Temple's inequality for the spin-1/2 XXZ model on a graph of five sites and five bonds

The bonds ⟨ij⟩ are 1–2, 2–3, 2–4, 2–5, 4–5. H = Σ J [Δ SᵢᶻSⱼᶻ − SᵢˣSⱼˣ − SᵢʸSⱼʸ], in the sector whose total Sᶻ is N below its maximum. Enclose the lowest eigenvalue E₀ for
  (a) N = 2; J = 4; Δ = −1/2
  (b) N = 2; J = 16 on 2–4, 2–5 and 4 elsewhere; Δ = 1/2
  (c) N = 2; J = 4 on 2–4, 2–5 and 8 elsewhere; Δ = 1/2

Bounds on energies and overlaps are rounded outwards (lower ones down, upper ones up). Percentages come from the rounded numbers as printed.

(a) No off-diagonal element is positive, so by Perron–Frobenius some ground state is nonnegative and has every symmetry. Up to the site permutations (1 3) and (4 5), the amplitudes (with their weights) are ψ₁ on ↓↓↑↑↑ (2), ψ₂ on ↓↑↓↑↑ (1), ψ₃ on ↓↑↑↓↑ (4), ψ₄ on ↑↓↑↓↑ (2), ψ₅ on ↑↑↑↓↓ (1). The weight w counts the configurations that share an amplitude. H is symmetric for the squared norm Σ wψ², and ⟨H⟩ = Σ wψ(Hψ)/Σ wψ². On the amplitudes, H acts as
  (Hψ)₁ = (1/2)ψ₁ − 2ψ₂ − 4ψ₃
  (Hψ)₂ = −4ψ₁ − (1/2)ψ₂
  (Hψ)₃ = −2ψ₁ − (3/2)ψ₃ − 2ψ₄
  (Hψ)₄ = −4ψ₃ − (1/2)ψ₄ − 2ψ₅
  (Hψ)₅ = −4ψ₄ − (1/2)ψ₅

Delete row and column 3. What is left maps (1, 2, 2, 3) to (−7/2, −5, −7, −19/2), so none of its levels is below the smallest entry-by-entry ratio of the second vector to the first (Barta). By interlacing, the second level of these equations is at least β = −7/2. Then ⟨(H − E₀)(H − β)⟩ ≥ 0 gives E₀ ≥ ⟨H⟩ − σ²/(β − ⟨H⟩), for a state of variance σ² with ⟨H⟩ < β (Temple), while E₀ ≤ ⟨H⟩.

ψ = (3, 2, 3, 4, 3) has Hψ = (−29/2, −13, −37/2, −20, −35/2), and
  ⟨ψ|ψ⟩ = 18 + 4 + 36 + 32 + 9 = 99
  ⟨ψ|Hψ⟩ = −87 − 26 − 222 − 160 − 105/2 = −1095/2
  ⟨Hψ|Hψ⟩ = 841/2 + 169 + 1369 + 800 + 1225/4 = 12259/4
So ⟨H⟩ = (−1095/2)/99 = −365/66 ≤ −5.5303 and σ² = (12259/4)/99 − ((1095/2)/99)² ≈ 0.3728. In terms of the three sums, Temple's bound is (β⟨ψ|Hψ⟩ − ⟨Hψ|Hψ⟩)/(β⟨ψ|ψ⟩ − ⟨ψ|Hψ⟩), so E₀ ≥ [−(7/2)·(−1095/2) − 12259/4]/[−(7/2)·99 + 1095/2] = −2297/402 ≥ −5.7140.

ψ = (11, 9, 12, 14, 11) has Hψ = (−121/2, −97/2, −68, −77, −123/2), and
  ⟨ψ|ψ⟩ = 242 + 81 + 576 + 392 + 121 = 1412
  ⟨ψ|Hψ⟩ = −1331 − 873/2 − 3264 − 2156 − 1353/2 = −7864
  ⟨Hψ|Hψ⟩ = 14641/2 + 9409/4 + 18496 + 11858 + 15129/4 = 43809
So ⟨H⟩ = −7864/1412 = −1966/353 ≤ −5.5694 and σ² = 43809/1412 − (7864/1412)² ≈ 0.0079. Then E₀ ≥ [−(7/2)·(−7864) − 43809]/[−(7/2)·1412 + 7864] ≥ −5.5733. This state's squared overlap with the ground state is at least (β − ⟨H⟩)/(β − E₀) (Eckart), and so by the lower bound at least 0.998.

Hence −5.5733 ≤ E₀ ≤ −5.5694, a gap of 0.077% of the trial energy's depth below the best unsymmetrized configuration (at −1/2). Numerically (uncertified) E₀ ≈ −5.57076, so the lower bound has 65% of the slack.

(b) Now
  (Hψ)₁ = −(7/2)ψ₁ − 2ψ₂ − 16ψ₃
  (Hψ)₂ = −4ψ₁ + (7/2)ψ₂
  (Hψ)₃ = −8ψ₁ − (5/2)ψ₃ − 2ψ₄
  (Hψ)₄ = −4ψ₃ − (7/2)ψ₄ − 8ψ₅
  (Hψ)₅ = −16ψ₄ − (5/2)ψ₅

Delete row and column 3. What is left maps (1, 1, 3, 4) to (−11/2, −1/2, −85/2, −58), so β = −29/2.

ψ = (3, 1, 2, 3, 4) has Hψ = (−89/2, −17/2, −35, −101/2, −58), and
  ⟨ψ|ψ⟩ = 18 + 1 + 16 + 18 + 16 = 69
  ⟨ψ|Hψ⟩ = −267 − 17/2 − 280 − 303 − 232 = −2181/2
  ⟨Hψ|Hψ⟩ = 7921/2 + 289/4 + 4900 + 10201/2 + 3364 = 69589/4
So ⟨H⟩ = (−2181/2)/69 = −727/46 ≤ −15.8043 and σ² = (69589/4)/69 − ((2181/2)/69)² ≈ 2.3566. Then E₀ ≥ [−(29/2)·(−2181/2) − 69589/4]/[−(29/2)·69 + 2181/2] = −317/18 ≥ −17.6112.

ψ = (9, 2, 7, 10, 12) has Hψ = (−295/2, −29, −219/2, −159, −190), and
  ⟨ψ|ψ⟩ = 162 + 4 + 196 + 200 + 144 = 706
  ⟨ψ|Hψ⟩ = −2655 − 58 − 3066 − 3180 − 2280 = −11239
  ⟨Hψ|Hψ⟩ = 87025/2 + 841 + 47961 + 50562 + 36100 = 357953/2
So ⟨H⟩ = −11239/706 ≤ −15.9192 and σ² = (357953/2)/706 − (11239/706)² ≈ 0.0848. Then E₀ ≥ [−(29/2)·(−11239) − 357953/2]/[−(29/2)·706 + 11239] = −5337/334 ≥ −15.9791. This state's squared overlap with the ground state is at least 0.959.

Hence −15.9791 ≤ E₀ ≤ −15.9192, a gap of 0.48% of the trial energy's depth below the best unsymmetrized configuration (at −7/2). Numerically E₀ ≈ −15.9243, so the lower bound has 91% of the slack.

(c) Now
  (Hψ)₁ = −4ψ₂ − 4ψ₃
  (Hψ)₂ = −8ψ₁
  (Hψ)₃ = −2ψ₁ − 5ψ₃ − 4ψ₄
  (Hψ)₄ = −8ψ₃ − 7ψ₄ − 2ψ₅
  (Hψ)₅ = −4ψ₄ + 2ψ₅

Delete row and column 4. What is left maps (1, 1, 1, 1) to (−8, −8, −7, 2), so β = −8.

ψ = (1, 1, 2, 4, 1) has Hψ = (−12, −8, −28, −46, −14), and
  ⟨ψ|ψ⟩ = 2 + 1 + 16 + 32 + 1 = 52
  ⟨ψ|Hψ⟩ = −24 − 8 − 224 − 368 − 14 = −638
  ⟨Hψ|Hψ⟩ = 288 + 64 + 3136 + 4232 + 196 = 7916
So ⟨H⟩ = −638/52 = −319/26 ≤ −12.2692 and σ² = 7916/52 − (638/52)² ≈ 1.6967. Then E₀ ≥ [−8·(−638) − 7916]/[−8·52 + 638] = −38/3 ≥ −12.6667.

ψ = (3, 2, 8, 13, 4) has Hψ = (−40, −24, −98, −163, −44), and
  ⟨ψ|ψ⟩ = 18 + 4 + 256 + 338 + 16 = 632
  ⟨ψ|Hψ⟩ = −240 − 48 − 3136 − 4238 − 176 = −7838
  ⟨Hψ|Hψ⟩ = 3200 + 576 + 38416 + 53138 + 1936 = 97266
So ⟨H⟩ = −7838/632 = −3919/316 ≤ −12.4018 and σ² = 97266/632 − (7838/632)² ≈ 0.0948. Then E₀ ≥ [−8·(−7838) − 97266]/[−8·632 + 7838] ≥ −12.4235. This state's squared overlap with the ground state is at least 0.995.

Hence −12.4235 ≤ E₀ ≤ −12.4018, a gap of 0.23% of the trial energy's depth below the best unsymmetrized configuration (at −3). Numerically E₀ ≈ −12.4080, so the lower bound has 71% of the slack.